Ground-space overlaps and the gap of an AKLT chain with uniaxial anisotropy

On an infinite chain with the spin-1 states |+⟩, |0⟩, |−⟩, Ω has amplitudes ⋯A(s₁)A(s₂)⋯, where
A(+) = [[0,1], [0,0]]
A(0) = [[1,0], [0,−1]]
A(−) = [[0,0], [−1,0]]
In H = Σhᵢ, each h projects 2 adjacent sites on the kernel of their density matrix in Ω. Bound the bulk gap Δ.

All bounds are rounded outwards (lower ones down, upper ones up). Percentages come from the printed bounds.

The entries of A(s₁)A(s₂) give the 2-site states that occur in Ω:
(1,1): −|+−⟩ + |00⟩
(1,2): −|+0⟩ + |0+⟩
(2,1): |0−⟩ − |−0⟩
(2,2): |00⟩ − |−+⟩
They span 4 of 9 dimensions. Products of length 2 span all 2×2 matrices and 3 sites have exactly 4 zero-energy states. So on any longer stretch those differ only by their end indices, and Ω is the infinite chain's only one.

Lower bounds. Let εₘ be the least nonzero level of m consecutive terms with open ends. Terms more than 1 apart commute, so their products are ≥ 0, and ‖h‖ ≤ 1. Squaring the block and adding its translates, as Knabe did, then gives Δ ≥ (mεₘ − 1)/(m − 1). Gosset and Mozgunov's weights j(m + 1 − j) on the terms give (28/27)(ε₆ − 3/28) at m = 6. A semidefinite program also finds a γ for which H² − γH splits into positive m-term pieces and positive distant products, so Δ ≥ γ.
m | largest matrix | εₘ ≥ | Knabe | Gosset–Mozgunov | unknowns in the program | γ | seconds
2 | 7 | 1/2 | none | none | 5 | none | 0.01
3 | 19 | 0.3582 | 0.0373 | 0.0808 | 59 | 0.145 | 0.06
4 | 51 | 0.2979 | 0.0638 | 0.116 | 525 | 0.177 | 0.3
5 | 141 | 0.2660 | 0.0825 | 0.134 | 4407 | 0.1856 | 18
6 | 393 | 0.2467 | 0.0960 | 0.144 | – | not run | 0.4

The transfer map E(X) = ΣA(s)XA(s)ᵀ is [[1,1], [1,1]] on X₁₁,X₂₂ and −1 on X₁₂ (likewise transposed). From (x + 1)²x(x − 2) = 0 its top eigenvalue is λ = 2, with left eigenvector L = diag(1, 1) and right R = diag(1, 1). The next in modulus is −1, so the correlation length is 1.44.

Inner products of n-site ground states are entries of Eⁿ, here block by block:
E²: [[2,2], [2,2]]; 1
E³: [[4,4], [4,4]]; −1
E⁴: [[8,8], [8,8]]; 1
E⁵: [[16,16], [16,16]]; −1
They fix δ = ‖G_XY G_YZ − G_XYZ‖, where G projects on the zero-energy states of adjacent stretches X, Y, Z. Following Fannes, Nachtergaele and Werner, cover the chain by blocks XY of m terms, s = |X| = |Z| sites apart. Each is at least εₘ(1 − G), and those projectors add up to an operator with gap at least 1 − 2δ. Averaging over the s placements gives Δ ≥ (s/m)εₘ(1 − 2δ):
2+1+2 sites: δ² = 1/4, δ ≤ 0.5, no bound
2+2+2 sites: δ² = 1/16, δ ≤ 0.25, Δ ≥ (2/3)·0.3582·0.5 ≥ 0.119
3+2+3 sites: δ² = 1/16, δ ≤ 0.25, Δ ≥ (3/4)·0.2979·0.5 ≥ 0.111
3+3+3 sites: δ² = 1/64, δ ≤ 0.125, Δ ≥ (3/5)·0.2660·0.75 ≥ 0.119
4+3+4 sites: δ ≤ 0.126, Δ ≥ (4/6)·0.2467·0.748 ≥ 0.123
Nachtergaele's martingale method instead sorts an excitation by the leftmost site Z at which it leaves the ground space. If YZ has n sites and m terms, X is infinite and δ√n < 1, then Δ ≥ εₘ(1 − δ√n)²/m:
∞+2+1 sites: δ ≤ 0.251, δ√3 ≤ 0.435, Δ ≥ 1/2·0.565²/2 ≥ 0.0798
∞+3+1 sites: δ ≤ 0.126, δ√4 ≤ 0.252, Δ ≥ 0.3582·0.748²/3 ≥ 0.0668
∞+4+1 sites: δ ≤ 0.0626, δ√5 ≤ 0.14, Δ ≥ 0.2979·0.86²/4 ≥ 0.0550
∞+5+1 sites: δ ≤ 0.0313, δ√6 ≤ 0.077, Δ ≥ 0.2660·0.923²/5 ≥ 0.0453
∞+6+1 sites: δ ≤ 0.0157, δ√7 ≤ 0.042, Δ ≥ 0.2467·0.958²/6 ≥ 0.0377

One site has density matrix [[1,0,0], [0,2,0], [0,0,1]]/4. A single mode Σₓe^(ikx)(Oₓ − ⟨O⟩)Ω is orthogonal to Ω, so Δ is at most its energy f/S, where f and S are the Fourier sums over all x of ⟨O₀†HOₓ⟩ and of the connected Cₓ = ⟨O₀†Oₓ⟩. Leaving out each O that repeats a bound:
O | ⟨O⟩ | C₀, C₁, C₂ | f | k | S | Δ ≤
Sᶻ | 0 | 1/2, −1/4, 0 | 5/12 − (5/12) cos k | π | 1 | 5/6
|+⟩⟨+| | 1/4 | 3/16, −1/16, 0 | 5/24 − (1/8) cos k | π | 5/16 | 16/15
|+⟩⟨0| | 0 | 1/2, −1/8, 1/16 | 7/12 − (1/12) cos k | π | 1 | 2/3
|+⟩⟨−| | 0 | 1/4, 0, 0 | 3/8 − (1/8) cos k | 0 | 1/4 | 1
|0⟩⟨+| | 0 | 1/4, −1/8, 1/16 | 5/24 − (1/12) cos k | π | 3/4 | 7/18
|0⟩⟨0| | 1/2 | 1/4, 0, 0 | 5/12 − (1/12) cos k | 0 | 1/4 | 4/3
Optimizing a plane wave of one tensor that replaces the A's on 1, 2, 3, 4, 5 sites (8, 24, 72, 216, 648 parameters, 2 s) gives Δ ≤ 0.1935, 0.1890, 0.1885, 0.1885, 0.1884 at k = π.

So 0.1856 ≤ Δ ≤ 0.1884, a width of 1.5% of the upper bound. Overlapping blocks reach 65% of the upper bound, and the martingale method 42%.